A sum of squares for free fermions on a ring of eight sites

The c are fermion operators, and n = c†c. There are N particles. Enclose the lowest eigenvalue E₀ of
  (a) H = −(c†₁c₂ + c†₁c₈ + c†₂c₃ + c†₃c₄ + c†₄c₅ + c†₅c₆ + c†₆c₇ + c†₇c₈ + h.c.); N = 6
  (b) H = −(c†₁c₂ + c†₁c₈ + c†₂c₃ + c†₃c₄ + c†₄c₅ + c†₅c₆ + c†₆c₇ + c†₇c₈ + h.c.); N = 5

Bounds are rounded outwards (lower ones down, upper ones up). Unless stated otherwise, percentages come from the rounded numbers as printed.

(a) The aim is to write the energy as a constant plus squares A†A, whose means cannot be negative. H is unchanged by complex conjugation and the site permutations (1 2 3 4 5 6 7 8) and (1 3)(4 8)(5 7). Average the ground state over the group that these generate, and write ≃ between operators that then have equal means. Then H ≃ −16c†₁c₂. Take
  A₁ = c₁ − c₂ + c₃ − c₄ + 2c₅ − c₆ + c₇ − 2c₈
    A₁†A₁ = n₁ + n₂ + n₃ + n₄ + 4n₅ + n₆ + n₇ + 4n₈ − (c†₁c₂ − c†₁c₃ + c†₁c₄ − 2c†₁c₅ + c†₁c₆ − c†₁c₇ + 2c†₁c₈ + c†₂c₃ − c†₂c₄ + 2c†₂c₅ − c†₂c₆ + c†₂c₇ − 2c†₂c₈ + c†₃c₄ − 2c†₃c₅ + c†₃c₆ − c†₃c₇ + 2c†₃c₈ + 2c†₄c₅ − c†₄c₆ + c†₄c₇ − 2c†₄c₈ + 2c†₅c₆ − 2c†₅c₇ + 4c†₅c₈ + c†₆c₇ − 2c†₆c₈ + 2c†₇c₈ + h.c.) ≃ 14n₁ − 24c†₁c₂ + 24c†₁c₃ − 26c†₁c₄ + 12c†₁c₅
  A₂ = c†₂ − c†₃ + 9c†₅ + 11c†₆ + 5c†₇ − 2c†₈
    A₂†A₂ = 233 − n₂ − n₃ − 81n₅ − 121n₆ − 25n₇ − 4n₈ + (c†₂c₃ − 9c†₂c₅ − 11c†₂c₆ − 5c†₂c₇ + 2c†₂c₈ + 9c†₃c₅ + 11c†₃c₆ + 5c†₃c₇ − 2c†₃c₈ − 99c†₅c₆ − 45c†₅c₇ + 18c†₅c₈ − 55c†₆c₇ + 22c†₆c₈ + 10c†₇c₈ + h.c.) ≃ 233 − 233n₁ − 286c†₁c₂ − 24c†₁c₃ + 26c†₁c₄ − 12c†₁c₅
  (Σn − 6) ≃ −6 + 8n₁, whose mean is 0
Let W = A₁†A₁ + A₂†A₂ + 28(Σn − 6), and compare it with the energy term by term:
operator | coefficient in W | in 20H
c†₁c₂ | −24 − 286 = −310 | −320
n₁ | 14 − 233 + 28·8 = 5 | 0
c†₁c₃ | 24 − 24 = 0 | 0
c†₁c₄ | −26 + 26 = 0 | 0
c†₁c₅ | 12 − 12 = 0 | 0
1 | 233 + 28·(−6) = 65 | 0
So 20H ≃ W − 65 − 5n₁ − 10c†₁c₂. As ⟨W⟩ ≥ 0 and products of n's have means in [0, 1] and the other terms in [−½, ½], E₀ ≥ (−65 − 5 − 5)/20 = −15/4 = −3.75.

For an upper bound, take the product (unnormalized; a ket lists its sites' occupations, and its own creation operators stand in the order of those sites):
  3|1110⟩ + 2|1101⟩ + 2|1011⟩ + 3|0111⟩ on sites 1, 2, 7 and 8, with ⟨c†₁c₂⟩ = ⟨c†₇c₈⟩ = 3/13, ⟨c†₁c₈⟩ = 9/26
  2|1110⟩ + 3|1101⟩ + 3|1011⟩ + 2|0111⟩ on sites 3, 4, 5 and 6, with ⟨c†₃c₄⟩ = ⟨c†₅c₆⟩ = 3/13, ⟨c†₄c₅⟩ = 9/26
The blocks are created one after another. Between two of them, hopping has mean 0, and densities are independent. This gives −8·(3/13) − 4·(9/26) = −42/13 from the hopping. So ⟨H⟩ = −42/13 ≤ −3.2307.

Hence −3.75 ≤ E₀ ≤ −3.2307, a gap of 16% of the energy that the trial state gains by hopping (3.231). Numerically (uncertified) E₀ ≈ −3.4142, so the lower bound has 65% of the slack. Of the unrounded lower bound's slack in the ground state, in shares rounded to add up, the squares in turn hold 21%, 18%, and the leftover terms 61%.

(b) Average as before. Then H ≃ −16c†₁c₂. Take
  A₁ = 3c₁ − 2c₂ − c₆ + 2c₇ − 3c₈
    A₁†A₁ = 9n₁ + 4n₂ + n₆ + 4n₇ + 9n₈ − (6c†₁c₂ + 3c†₁c₆ − 6c†₁c₇ + 9c†₁c₈ − 2c†₂c₆ + 4c†₂c₇ − 6c†₂c₈ + 2c†₆c₇ − 3c†₆c₈ + 6c†₇c₈ + h.c.) ≃ 27n₁ − 46c†₁c₂ + 30c†₁c₃ − 14c†₁c₄ + 4c†₁c₅
  A₂ = 2c†₂ − c†₃ − 4c†₆ − 9c†₇ − 7c†₈
    A₂†A₂ = 151 − 4n₂ − n₃ − 16n₆ − 81n₇ − 49n₈ + (2c†₂c₃ + 8c†₂c₆ + 18c†₂c₇ + 14c†₂c₈ − 4c†₃c₆ − 9c†₃c₇ − 7c†₃c₈ − 36c†₆c₇ − 28c†₆c₈ − 63c†₇c₈ + h.c.) ≃ 151 − 151n₁ − 194c†₁c₂ − 28c†₁c₃ + 14c†₁c₄ − 2c†₁c₅
  (Σn − 5) ≃ −5 + 8n₁, whose mean is 0
Let W = 2A₁†A₁ + 2A₂†A₂ + 31(Σn − 5):
operator | in W | in 30H
c†₁c₂ | 2·(−46) + 2·(−194) = −480 | −480
n₁ | 2·27 + 2·(−151) + 31·8 = 0 | 0
c†₁c₄ | 2·(−14) + 2·14 = 0 | 0
c†₁c₃ | 2·30 + 2·(−28) = 4 | 0
c†₁c₅ | 2·4 + 2·(−2) = 4 | 0
1 | 2·151 + 31·(−5) = 147 | 0
So 30H ≃ W − 147 − 4c†₁c₃ − 4c†₁c₅. Thus E₀ ≥ (−147 − 2 − 2)/30 = −151/30 ≥ −5.0334.

For an upper bound, fill the orthogonal orbitals (−1, 2, 3, 1, 1, 3, 2, −1), (1, 0, 0, 1, 1, 0, 0, 1), (1, 1, 0, −1, −1, 0, 1, 1), (0, −1, −2, −1, 1, 2, 1, 0) and (3, 4, −1, −2, 2, 1, −4, −3). Then γᵢⱼ = ⟨c†ᵢcⱼ⟩ is the sum of vᵢvⱼ/|v|² over the orbitals v, so γ₁₁ = γ₄₄ = γ₅₅ = γ₈₈ = 3/5, γ₂₂ = γ₃₃ = γ₆₆ = γ₇₇ = 13/20, γ₁₂ = γ₁₈ = γ₂₃ = γ₃₄ = γ₄₅ = γ₅₆ = γ₆₇ = γ₇₈ = 3/10. This gives −16·(3/10) = −24/5 from the hopping. So ⟨H⟩ = −24/5 = −4.8.

Hence −5.0334 ≤ E₀ ≤ −4.8, a gap of 4.9% of the energy that the trial state gains by hopping (4.8). Numerically E₀ ≈ −4.8284, so the lower bound has 88% of the slack. The squares hold 15%, 20%, and the leftover terms 65%.